Certifying the spin gap of a 12-site piece of the triangular lattice in the attractive Hubbard model

The sites, with one orbital each, lie on a triangular grid:

     1
   2   3       4   5
 6   7   8   9      10
              11  12

The 16 nearest-neighbour bonds are 1–2–3, 4–5, 6–7–8–9, 11–12, 1–3, 2–6, 2–7, 3–7, 3–8, 4–9, 5–10, 9–11 and 10–12. The Hamiltonian is H = −t Σ hᵢⱼ + U Σ nᵢ↑nᵢ↓, where hᵢⱼ = Σσ (c†ᵢσ cⱼσ + h.c.) hops along a bond. Here t = 1 and U = −2, so energies are in units of t.

For 14 electrons in this finite lattice model, E(S) is the lowest energy with total spin S. Which spin lies lowest, and by how much?

Bounds are rounded outwards (lower ones down, upper ones up). Gaps and percentages come from the rounded numbers.

The one-electron levels are −3.276, −2.075, −1.275, −1, −0.618, −0.439, 0.842, 1, 1.375, 1.618, 1.659 and 2.189, so 14 free electrons close a shell below a gap of 0.158. Site by site, the frontier orbitals are (0.27, 0.07, −0.30, −0.29, −0.19, 0.27, −0.30, 0.21, 0.43, 0.44, −0.29, −0.19) at 0.842 and (0, 0, 0, 0.50, −0.50, 0, 0, 0, 0, 0, −0.50, 0.50) at 1. Lieb's theorem for attraction gives a singlet ground state, but not the size of the gap. The table has the first four of the six possible spins.

S | multiplets | free electrons | E(S) ≤ (Lanczos vector)
0 | 169,884 | −15.68 | −24.918
1 | 283,140 | −15.52 | −24.220
2 | 141,570 | −13.71 | −21.811
3 | 30,030 | −11.47 | −18.499

The trial states suggest Δ = E(1) − E(0) ≈ 0.698, but a positive lower bound on Δ needs a lower bound on E(1) above −24.918. We minimize ⟨H⟩ over moments for which ⟨A†B⟩ is a positive semidefinite matrix, and verify the dual solution in interval arithmetic. The sector enters as ⟨A†Z⟩ = 0 for Z = Σnᵢ − 14 and the total Sᶻ − S and S⁺, which annihilate a multiplet's top state. Moments are averaged over the four permutations of the sites that preserve H. Rung 0 draws A and B from 1, cᵢσ, nᵢ, nᵢ↑nᵢ↓, cᵢ↑cᵢ↓ and the spins Sᵢ, and each later rung adds a family, all together with adjoints, spin-rotated images and i ↔ j.

rung | added | moments | seconds | E(0) ≥ | E(1) ≥ | Δ ≥ | Δ ≤
0 | – | 250 and 454 | 0.3 | −29.683 | −27.525 | −2.607 | 5.463
1 | nᵢ↓cᵢ↑ on the 12 sites | 348 and 650 | 0.4 | −25.667 | −24.847 | 0.071 | 1.447
2 | c†ⱼ↓cᵢ↑cᵢ↓ on the 16 bonds | 779 and 1507 | 3.1 | −25.592 | −24.711 | 0.207 | 1.372
3 | nᵢcⱼ↑ on the 16 bonds | 1450 and 2832 | 12 | −25.184 | −24.420 | 0.498 | 0.964
4 | c†ᵢσ cⱼσ′ and cᵢσ cⱼσ′ on the 16 bonds | 1861 and 3971 | 28 | −25.173 | −24.413 | 0.505 | 0.953

Rung 1 is the first to prove Δ > 0, and the last bracket is 64% as wide as the expected gap. For the other spins, rung 0 without the condition on S⁺ gives E(S) ≥ −23.710 for all S ≥ 2. So the ground state is a singlet, and these bounds put every other spin at least 0.505 higher. The differences of each rung's two lower bounds, 0.820, 0.881, 0.764 and 0.760 from rung 1 on, are only estimates. At rung 2, a rotation-invariant mixture with only ⟨S²⟩ ≥ 2 has 779 moments and gives E(1) ≥ −25.592, a loss of 0.881. Keeping Sᶻ = 1 but dropping the condition on S⁺ gives −24.711, with no loss at these digits.

Some uncertified moments at rung 4, beside the symmetry-averaged trial states', are:

moment | S = 0, optimum | S = 0, trial | S = 1, optimum | S = 1, trial
⟨Sᶻ₁⟩ | 0.000 | 0.000 | 0.055 | 0.048
⟨Sᶻ₂⟩ | 0.000 | 0.000 | 0.030 | 0.016
⟨Sᶻ₃⟩ | 0.000 | 0.000 | 0.055 | 0.053
⟨Sᶻ₄⟩ | 0.000 | 0.000 | 0.128 | 0.140
⟨Sᶻ₅⟩ | 0.000 | 0.000 | 0.127 | 0.137
⟨Sᶻ₈⟩ | 0.000 | 0.000 | 0.052 | 0.040
⟨Sᶻ₉⟩ | 0.000 | 0.000 | 0.093 | 0.096
⟨Sᶻ₁₀⟩ | 0.000 | 0.000 | 0.093 | 0.093
⟨h₁₂⟩ | 1.060 | 1.112 | 1.014 | 1.068
⟨h₁₃⟩ | 0.933 | 0.960 | 0.933 | 0.950
⟨h₂₃⟩ | 0.642 | 0.605 | 0.683 | 0.660
⟨h₃₇⟩ | 0.799 | 0.796 | 0.805 | 0.812
⟨h₃₈⟩ | 0.917 | 0.965 | 0.863 | 0.881
⟨h₄₅⟩ | 1.096 | 1.109 | 0.958 | 0.915
⟨h₄₉⟩ | 0.864 | 0.825 | 0.946 | 0.945
⟨h₅,₁₀⟩ | 1.007 | 0.954 | 1.109 | 1.135
electrons per orbital at 0.842 | 1.194 | 1.226 | 0.986 | 0.991
electrons per orbital at 1.000 | 0.700 | 0.707 | 0.944 | 1.005
electrons per orbital at 1.375 | 0.144 | 0.110 | 0.192 | 0.079
electrons per orbital at 1.618 | 0.070 | 0.060 | 0.059 | 0.048

For other values of U the first rungs give these lower bounds on Δ.

U | E(0) ≤ | E(1) ≤ | difference | rung 1 | rung 2
−8 | −60.576 | −55.840 | 4.736 | 2.503 | 2.953
1 | −11.728 | −11.633 | 0.095 | −0.106 | −0.067
2 | −8.151 | −8.044 | 0.107 | −0.576 | −0.486
4 | −1.948 | −1.763 | 0.185 | −1.461 | −1.345
8 | 8.167 | 8.320 | 0.153 | −2.321 | −2.228
16 | 25.554 | 25.596 | 0.042 | −2.809 | −2.752